Bounds on ground-state correlations in the attractive Hubbard model on the face-centred cubic lattice at n = 1

Spin-½ electrons move on an infinite three-dimensional lattice. The bond vectors, in the lattice basis, are (1,0,0), (0,1,0), (0,0,1), (1,0,−1), (1,−1,0), (0,1,−1). Each site has twelve bonds.

  H = −Σ_bonds t T_ij + Σ_sites U d_i,

with T_ij = Σ_σ (c†_iσ c_jσ + h.c.), n_i = n_i↑ + n_i↓ and d_i = n_i↑ n_i↓. Here t = 1 and U = −3. There is n = 1 electron per site, and e is the ground-state energy per site. What can be proved about ⟨d(000)⟩ and ⟨S(000)·S(010)⟩, with S_i the spin at i, and about other local means, in any ground state averaged over the translations and point symmetries of H? Sites are named by position, so 100 is the site at (1,0,0).

Bounds and proved ranges are rounded outwards (lower ends down, upper ends up), and a tiny safety margin can shift even round values. Percentages and ratios come from the printed numbers.

Averaging also over spin rotations changes none of the means bounded here. The state's expectation values (moments) have the given density, and obey four more kinds of constraint. Minimizing and maximizing a mean over all symmetric moments that do so is a semidefinite program, whose dual certifies the range.

Positivity: ⟨O†O⟩ ≥ 0 for every O on one bond, and for all linear combinations of the following. Operators are taken from windows: those of radius 0 and 1, counted in bonds, around the sites 001 010 011 100 101 110 hold 6 and 38 sites. The largest supplies c_i; b_i. That of radius 0 supplies S_i; {n_i, n_i²}; c_i c_i; c†_i c_j; c_i c_j; ñ_i c_j; S_i c_j; c†_i c_j c_j; S_i S_j; S_i c_l; ñ_i c_l. Here a pair i, j is a bond; l is two bonds from i; ñ_i = n_i − 1; b_iσ = (2n_i,−σ − 1)c_iσ. Adjoints and all spin components are included. Positivity is also imposed for all O on the sites 000 001 010 100. These involve 294 moments and give e ≥ −3.799.

Energy: a ground state lies below every trial state. Uncorrelated sites, filled at random so as to minimize just the on-site terms, have energy −1.5. A BCS state (on-site pair amplitudes up to 0.18) gives e ≤ −3.380. Separate rods holding 13/24 of the bonds, in matrix-product states of bond dimension 50, give e ≤ −2.724. So the moments' energy is held below −3.380.

Stationarity: ⟨[H, O]⟩ = 0 for every number-conserving O. A search among O of low degree gave two independent equations with no new moments. An example follows. We write P_ij = c†_i↑ c†_i↓ c_j↓ c_j↑ + h.c., X_ij = Σ_σ (c†_iσ c_jσ + h.c.) n_i,−σ, Y_ij = Σ_σ (c†_iσ c_jσ + h.c.)(n_i,−σ − n_j,−σ)², S_ij = ½ c†_i σ c_j + h.c. (σ being the Pauli matrices) and R_kij = c†_k↑ c†_k↓ (c_i↓ c_j↑ + c_j↓ c_i↑) + h.c.
O = Σ_σ n_i,−σ c†_iσ c_jσ − h.c., with i = 210, j = 110, gives after merging equivalent terms
  4⟨d(110)⟩ − ⟨n(110) n(111)⟩ + 4⟨S(110)·S(111)⟩ + 2⟨P(110,111)⟩ + 4⟨X(110,111)⟩ − 1.5⟨Y(110,111)⟩ + 4⟨X(110,211)⟩ + ⟨X(010,210)⟩ + 2⟨X(101,210)⟩ − 2⟨n(110) T(111,210)⟩ + 8⟨S(110)·S(111,210)⟩ + 4⟨R(110,111,210)⟩ − 2⟨n(210) T(110,211)⟩ + 8⟨S(210)·S(110,211)⟩ + 4⟨R(210,110,211)⟩ − 0.5⟨n(210) T(110,310)⟩ + 2⟨S(210)·S(110,310)⟩ + ⟨R(210,110,310)⟩ − ⟨n(210) T(110,201)⟩ + 4⟨S(210)·S(110,201)⟩ + 2⟨R(210,110,201)⟩ = 0.
Without stationarity, the moments found at the lowest and highest ⟨d(000)⟩ make it −1.02 and 1.28.

Stability: the state is a ground state of H − μN for some chemical potential μ, so ⟨O†[H − μN, O]⟩ ≥ 0. This is imposed for linear combinations of one-site operators from the window of radius 0. Since μ is unknown, they have to conserve N. For Hermitian O it is the sum rule ⟨[O, [H, O]]⟩ ≥ 0:
  O = d(000) gives 12⟨X(000,001)⟩ ≥ 0;
  O = n(000) gives 12⟨T(000,001)⟩ ≥ 0.

The table has the proved ranges as constraints are added, and then as some are weakened again.
constraints | ⟨d(000)⟩ | ⟨S(000)·S(010)⟩ | seconds
single bonds and energy | 0.009 to 0.497 | −0.736 to 0.126 | <0.1
positivity and energy | 0.180 to 0.435 | −0.096 to 0.058 | 8
+ stationarity | 0.188 to 0.419 | −0.095 to 0.057 | 7
+ stability | 0.188 to 0.419 | −0.095 to 0.057 | 8
no energy ceiling | 0.000 to 0.501 | −0.236 to 0.250 | 5
no energy ceiling and no stability | 0.000 to 0.501 | −0.237 to 0.250 | 6
For ⟨d(000)⟩, stationarity narrows the range by 9.4%. With no ceiling it is 2.2 times as wide. For ⟨S(000)·S(010)⟩, stationarity narrows the range by 1.3%. With no ceiling it is 3.2 times as wide.

With all constraints, the proved ranges are these, beside uncertified values.
mean | bonds apart | proved range | best trial state
⟨d(000)⟩ | 0 | 0.188 to 0.419 | 0.282
⟨T(000,010)⟩ | 1 | 0.354 to 0.486 | 0.422
⟨T(001,110)⟩ | 2 | −0.566 to 0.277 | −0.230
⟨S(000)·S(010)⟩ | 1 | −0.095 to 0.057 | −0.017
⟨S(001)·S(110)⟩ | 2 | −0.216 to 0.100 | −0.006
⟨n(000) n(010)⟩ | 1 | 0.726 to 1.461 | 0.978
⟨n(001) n(110)⟩ | 2 | 0.381 to 1.615 | 0.995
⟨P(000,010)⟩ | 1 | −0.203 to 0.397 | 0.087

The sign of the spin correlation is left open for ⟨S(000)·S(010)⟩ and ⟨S(001)·S(110)⟩. The energy itself is known to 22% of the 1.880 gained over the uncorrelated sites: −3.799 ≤ e ≤ −3.380.